Two qubits, and two modes with anisotropic and transverse coupling

With Pauli matrices X, Y, Z and untruncated oscillators a and b, in units of a's quantum,
H = Z₁ + Z₂ + a†a + 2b†b + [(0.6(X₁ + X₂) − 0.3i(Y₁ + Y₂))a† + h.c.] + 0.5(X₁ − X₂)(b + b†).
Bound the ground energy E from below, by sums of squares and by constraints on the ground state's moments.

Bounds are rounded outwards (lower ones down, upper ones up). Gaps and percentages come from the printed numbers, unless stated otherwise.

H is real and commutes with Z₁Z₂(−1)^(a†a + b†b) and the relabelling (2 → 1, 1 → 2, b → −b). A Ritz state with up to 10 quanta gives E ≤ −2.26804441, which is S ≈ 0.268 below the uncoupled level at −2.000. Dropping the squares A†A with A = 0.6(X₁ + X₂) − 0.3i(Y₁ + Y₂) + a and 2A†A with A = 0.25(X₁ − X₂) + b leaves −1.15 + 0.64(Z₁ + Z₂) − 0.47X₁X₂ − 0.18Y₁Y₂, so E ≥ −2.4625, a gap of 0.73 S.

Any other squares A†A may be dropped too, if what remains acts on the qubits alone. Letting A combine a, a†, b, b† and qubit operators of the same symmetry gives −2.2893, closing 89% of that gap. Further terms in A, the best pair first, with the runners-up in brackets:
Z₁Z₂a and Z₁Z₂a†: −2.2839, 92% closed (in their place, the pair with X₁X₂a would reach about −2.2843 and that with Z₁Z₂b −2.2849).
(Z₁a − Z₂a) and (Z₁a† − Z₂a†): −2.2758, 96% closed (in their place, the pair with Z₁Z₂b would reach about −2.2783 and that with Y₁Y₂b −2.2796).
(i(X₁Y₂a − Y₁X₂a)) and (i(X₁Y₂a† − Y₁X₂a†)): −2.2732, 97% closed (in their place, the pair with Z₁Z₂b would reach about −2.2741 and that with X₁X₂b −2.2744).
X₁X₂a and X₁X₂a†: −2.2721, 98% closed (in their place, the pair with Y₁Y₂a would reach about −2.2721 and that with Y₁Y₂b −2.2725).
Y₁Y₂b and Y₁Y₂b†: −2.2715, 98% closed (in their place, the pair with Y₁Y₂a would reach about −2.2715 and that with X₁X₂b −2.2721).

Pruned and rounded, such a certificate is H = R + Σ Qᵢⱼvᵢ†vⱼ, with Q positive semidefinite and given by its lower triangle:
v = (X₁ + X₂, i(Y₁ + Y₂), a, a†, Z₁Z₂a, Z₁Z₂a†),
Q = [0.356; −0.265, 0.2; 0.519, −0.378, 0.826; 0.032, −0.028, 0.02, 0.015; 0.012, −0.004, 0.053, −0.013, 0.021; 0.019, −0.018, 0.005, 0.011, −0.012, 0.01].
v = (X₁ − X₂, i(Y₁ − Y₂), b, b†, Z₁a − Z₂a, Z₁a† − Z₂a†),
Q = [0.351; −0.235, 0.195; 0.396, −0.088, 1.957; 0.104, −0.088, 0, 0.043; 0.014, 0.021, 0.014, −0.004, 0.058; −0.036, 0.028, 0.004, −0.014, −0.004, 0.006].
Expanding reproduces H's terms with oscillators, for example:
X₁a: 0.519 + 0.032 + 0.021 + 0.028 = 0.6
iY₁a: 0.378 − 0.028 − 0.014 − 0.036 = 0.3
X₁b: 0.396 + 0.104 = 0.5
a†a: 0.826 + 0.015 + 0.021 + 0.01 + 2·0.058 + 2·0.006 = 1
b†b: 1.957 + 0.043 = 2
iY₁b: 0.088 − 0.088 = 0
X₁Z₂a: −0.004 − 0.018 − 0.014 + 0.036 = 0
iY₁Z₂a: −0.012 + 0.019 + 0.021 − 0.028 = 0
a²: 0.02 − 0.012 − 2·0.004 = 0
Z₁ab: 0.004 − 0.004 = 0
What remains is R = −2.284 − 0.01(X₁X₂ + Y₁Y₂ + Z₁Z₂), whose lowest eigenvalue gives E ≥ −2.294. This short version closes 87% of the first gap.

Allowing every A that is linear in the oscillators is the same as minimizing ⟨H⟩ over moments of degree 2 with all ⟨A†A⟩ ≥ 0, and gives −2.2692. An eigenstate also has ⟨[H, O]⟩ = 0, which that optimum violates. Of the most violated cases, these four gain most, with shares from unrounded bounds:
[H, X₁Z₂a] = −0.6Z₂ + 0.3(X₁X₂ − Z₁Z₂) − 0.6iX₁Y₂ − X₁Z₂a + 2iY₁Z₂a − 0.6(X₁X₂a² − X₁X₂a†a − Z₁Z₂a² + Z₁Z₂a†a) − 1.2i(X₁Y₂a² + X₁Y₂a†a) + i(X₁Y₂ab + X₁Y₂b†a) has the mean −0.0058. Imposed alone, it closes 2.5% of what is left.
[H, iY₁Z₂b] = −0.5(Y₁Y₂ + Z₁Z₂) + 2X₁Z₂b − 2iY₁Z₂b − 0.6i(Y₁X₂ab − Y₁X₂a†b) + 1.2(Y₁Y₂ab + Y₁Y₂a†b − Z₁Z₂ab − Z₁Z₂a†b) − Y₁Y₂b² − Y₁Y₂b†b − Z₁Z₂b² − Z₁Z₂b†b has the mean −0.0056. Imposed alone, it closes under 1% of what is left.
[H, X₁b] = −0.5 + 0.5X₁X₂ − 2X₁b + 2iY₁b + 0.6(Z₁ab − Z₁a†b) has the mean 0.0034. Imposed alone, it closes under 1% of what is left.
[H, iY₁a] = −0.3 − 0.6Z₁ − 0.6iY₁X₂ − 0.3Y₁Y₂ + 2X₁a − iY₁a − 1.2(Z₁a² + Z₁a†a) − Z₁ab − Z₁b†a has the mean 0.0056. Imposed alone, it closes under 1% of what is left.
A ground state has ⟨O†[H, O]⟩ ≥ 0 as well, since O cannot lower its energy. The cases that limit the fourth moments are
O = a²: ⟨1.2(X₁a†²a + X₂a†²a) − 0.6i(Y₁a†²a + Y₂a†²a) + 2a†²a²⟩ ≤ 0.
O = ab: ⟨0.5(X₁a†b†a − X₂a†b†a) + 0.6(X₁a†b†b + X₂a†b†b) − 0.3i(Y₁a†b†b + Y₂a†b†b) + 3a†b†ab⟩ ≤ 0.
O = b²: ⟨X₁b†²b − X₂b†²b + 4b†²b²⟩ ≤ 0.

In the table O runs over the products whose commutator fits the degree, and ⟨Oᵢ†[H, Oⱼ]⟩ is a positive matrix.
constraints | moments | lower bound | gap/S | time
degree 2: squares | 38 | −2.2692 | 0.0043 | 20 ms
and [H, O] | 38 | −2.26882 | 0.0029 | 20 ms
and O†[H, O] | 38 | −2.26882 | 0.0029 | 40 ms
degree 4: squares alone | 157 | −2.2692 | 0.0043 | 0.1 s
and O†[H, O] for O = a², ab, b² | 157 | −2.268068 | 8.8e-5 | 0.1 s
and [H, O] | 157 | −2.268058 | 5.1e-5 | 0.1 s
and O†[H, O] | 157 | −2.26804445 | 1.5e-7 | 0.4 s
Squares of degree 4 alone gain nothing, as their quartic terms cannot cancel. The solver's residuals are bounded with the ground state's ‖aᵏψ‖ ≤ 1.8ᵏ and ‖bᵏψ‖ ≤ 0.5ᵏ, which follow from taking those powers for O. Maximizing ⟨H⟩ under the last row's constraints gives E ≤ −2.26758 with no trial state.

With ⟨H⟩ held below the Ritz bound, the sixth row encloses these moments of the equal mixture of ground states:
moment | first row's optimum (uncertified) | proved
⟨Z₁⟩ | −0.853 | [−0.8532, −0.8528]
⟨X₁a⟩ | −0.374 | [−0.3726, −0.3720]
⟨iY₁a⟩ | 0.131 | [0.1301, 0.1304]
⟨X₁b⟩ | −0.100 | [−0.0985, −0.0983]
⟨a²⟩ | 0.528 | [0.5246, 0.5252]
⟨a†a⟩ | 0.322 | [0.3188, 0.3197]
⟨b†b⟩ | 0.028 | [0.0263, 0.0264]